Forces and potentials from energy bounds for ¹A₁, ³A₁ and ³E in BeH₃⁵⁺ (regular tetrahedron, R = 1.25 bohr)

Two electrons move in the continuum around fixed nuclei: Be, H(1), H(2) and H(3) form a regular tetrahedron of edge R, where R = 1.25. In atomic units Ĥ = h₁ + h₂ + 1/r₁₂, with h = −∇²/2 − 4/r_Be − 1/r_H(1) − 1/r_H(2) − 1/r_H(3). Energies omit the nuclear repulsion, 3·1/1.25 + 3·4/1.25 = 12. The point group is C3v, with Be at (0, 0, 0.44), H(1) at (0.72, 0, −0.58), H(2) at (−0.36, 0.63, −0.58) and H(3) at (−0.36, −0.63, −0.58). In each of the sectors ¹A₁ (totally symmetric), ³A₁ and ³E (transforming like x), the levels are E₀ ≤ E₁ ≤ …, with each multiplet counted once. What does an enclosure of E₀ prove about the exact state?

Bounds are rounded outwards (lower ones and ρ down, upper ones up), and the factor 2λ + 2c − s is rounded up. Relative widths come from the printed numbers.

Certified lower bounds on the levels of h include −10.424 (1a₁), −5.294 (2a₁), −4.344 (1e), −3.591 (3a₁), −2.803 (2e), −2.799 (4a₁) and −2.456 (3e). Their sums bound the levels of Ĥ, as the repulsion is positive. Bazley's projection, 1/r₁₂ ≥ (Q r₁₂ Q)⁻¹ with Q spanned by the pairs of 21 orbitals, restores part of it:

sector | some low configurations without repulsion | Bazley's E₀ ≥ | Bazley's E₁ ≥
¹A₁ | (1a₁)² −20.848, 1a₁ 2a₁ −15.718, 1a₁ 3a₁ −14.015 | −18.735 | −14.698
³A₁ | 1a₁ 2a₁ −15.718, 1a₁ 3a₁ −14.015, 1a₁ 4a₁ −13.223 | −14.839 | −13.186
³E | 1a₁ 1e −14.768, 1a₁ 2e −13.227, 1a₁ 3e −12.880 | −13.874 | −12.537

A normalized ψ of K correlated Gaussians has λ = ⟨Ĥ⟩ and r = (Ĥ − λ)ψ. Even with half its kinetic energy, h is certified to stay above −19.8. So with T the electrons' kinetic energy and any s > 0, Ĥ + c ≥ (T + s)/2 for c = 39.6 + s/2. Given ρ ≤ E₁ and μ ≥ ⟨r|(Ĥ + c)⁻¹|r⟩, the weighted Temple inequality bounds λ − E₀ by ε = μ(ρ + c)/(ρ − λ). Where Bazley's bound on E₀ is closer, ε is the distance to that. The part χ of ψ orthogonal to the exact state lies above ρ and has ⟨χ|Ĥ − E₀|χ⟩ ≤ ε, so ‖χ‖² ≤ b = ε/(ρ − λ) and ⟨χ|T|χ⟩ ≤ τ = 2ε + (2λ + 2c − s)b. By hydrogen's inequality ⟨χ|1/r|χ⟩ ≤ ‖χ‖‖∇χ‖, its 1/r₁₂ is at most √(bτ), and its Σ1/r over both electrons twice that. For an operator A ≥ 0, √⟨A⟩ obeys the triangle inequality, so the exact mean lies between the two values (√⟨ψ|A|ψ⟩ ± √⟨χ|A|χ⟩)², once the larger is divided by 1 − b. Each step is rounded outwards, with μ covering the rounding of λ, and each ± has one more unit in its last digit for the rounding of the root before it. Each Σ1/r is averaged over equivalent centres.

¹A₁ has ρ = −14.698, s = 10 and c = 44.6. Some smaller bases give:

K | λ | μ | ε | b | τ | √(T in ψ) ± √τ | exact T
16 | −18.5215 | 0.00524 | 0.0410 | 0.0108 | 0.538 | 3.672 ± 0.735 | [8, 20]
32 | −18.52352 | 0.000490 | 0.00384 | 0.00101 | 0.0503 | 3.672 ± 0.226 | [11.8, 15.3]
64 | −18.523703 | 3.61×10⁻⁵ | 0.000283 | 7.40×10⁻⁵ | 0.00369 | 3.6717 ± 0.0609 | [13.03, 13.94]

At K = 128 (39 s), λ = −18.5237153 and μ = 3.44×10⁻⁶. Rounding up, ε = 0.0000269, b = 0.0000269/3.8257153 = 7.04×10⁻⁶, τ = 2·0.0000269 + 42.16·7.04×10⁻⁶ = 0.000351 and √(bτ) = 4.98×10⁻⁵.

A | mean in ψ | its root ± √(bound in χ) | exact mean | relative width
T | 13.48163 | 3.6717 ± 0.0189 | [13.34, 13.63] | 2.2%
1/r₁₂ | 2.164029 | 1.47106 ± 0.00707 | [2.143, 2.185] | 1.9%
Σ1/r_Be | 7.304539 | 2.70269 ± 0.00999 | [7.25, 7.36] | 1.5%
Σ1/r_H(1) | 1.650405 | 1.28468 ± 0.00999 | [1.624, 1.677] | 3.2%

³A₁ has ρ = −13.186, s = 10 and c = 44.6. Some smaller bases give:

K | λ | μ | ε | b | τ | √(T in ψ) ± √τ | exact T
16 | −14.818 | 0.0107 | 0.021 | 0.0129 | 0.682 | 3.225 ± 0.827 | [5, 17]
32 | −14.8234 | 0.00137 | 0.0156 | 0.00953 | 0.504 | 3.225 ± 0.711 | [6.3, 15.7]
64 | −14.82403 | 0.000121 | 0.00233 | 0.00143 | 0.0756 | 3.225 ± 0.276 | [8.6, 12.3]

At K = 128 (38 s), λ = −14.824073 and μ = 1.28×10⁻⁵. Rounding up, ε = 0.000246, b = 0.000246/1.638073 = 0.000151, τ = 2·0.000246 + 49.56·0.000151 = 0.00798 and √(bτ) = 0.00110.

A | mean in ψ | its root ± √(bound in χ) | exact mean | relative width
T | 10.40298 | 3.2254 ± 0.0895 | [9.8, 11.0] | 12%
1/r₁₂ | 0.86184 | 0.9284 ± 0.0333 | [0.80, 0.93] | 15%
Σ1/r_Be | 5.01512 | 2.2394 ± 0.0471 | [4.80, 5.23] | 8.6%
Σ1/r_H(1) | 2.00948 | 1.4176 ± 0.0471 | [1.87, 2.15] | 14%

³E has ρ = −12.537, s = 10 and c = 44.6. Some smaller bases give:

K | λ | μ | ε | b | τ | √(T in ψ) ± √τ | exact T
32 | −13.8535 | 0.00167 | 0.0205 | 0.0156 | 0.845 | 3.162 ± 0.921 | [5, 17]
64 | −13.85419 | 0.000301 | 0.00733 | 0.00557 | 0.302 | 3.162 ± 0.551 | [6.8, 13.9]
128 | −13.85429 | 6.72×10⁻⁵ | 0.00164 | 0.00125 | 0.0677 | 3.162 ± 0.262 | [8.4, 11.8]

At K = 256 (120 s), λ = −13.854319 and μ = 1.44×10⁻⁵. Rounding up, ε = 0.000351, b = 0.000351/1.317319 = 0.000267, τ = 2·0.000351 + 51.50·0.000267 = 0.0145 and √(bτ) = 0.00197.

A | mean in ψ | its root ± √(bound in χ) | exact mean | relative width
T | 9.9979 | 3.162 ± 0.122 | [9.2, 10.8] | 16%
1/r₁₂ | 0.86632 | 0.9308 ± 0.0445 | [0.78, 0.96] | 21%
Σ1/r_Be | 4.88465 | 2.2101 ± 0.0629 | [4.61, 5.17] | 11%
Σ1/r_H(1) | 1.72666 | 1.3140 ± 0.0629 | [1.56, 1.90] | 20%

The total energy E is E₀ ∈ [λ − ε, λ] plus the centres' own 12. The virial theorem gives the force on a uniform stretch, −R dE/dR = E + ⟨T⟩:

state | E | E + ⟨T⟩ | dE/dR | the frame tends to
¹A₁ | [−6.5238, −6.5237] | [6.8162, 7.1063] | [−5.69, −5.45] | expand
³A₁ | [−2.8244, −2.8240] | [6.9756, 8.1760] | [−6.55, −5.58] | expand
³E | [−1.8547, −1.8543] | [7.3453, 8.9457] | [−7.2, −5.8] | expand

The exact means are ordered (with chains of overlapping ones in braces) as follows.
T: {³E, ³A₁} < ¹A₁
1/r₁₂: {³E, ³A₁} < ¹A₁
Σ1/r_Be: {³E, ³A₁} < ¹A₁
Σ1/r_H(1): {³E, ¹A₁, ³A₁}, where ¹A₁ lies below ³A₁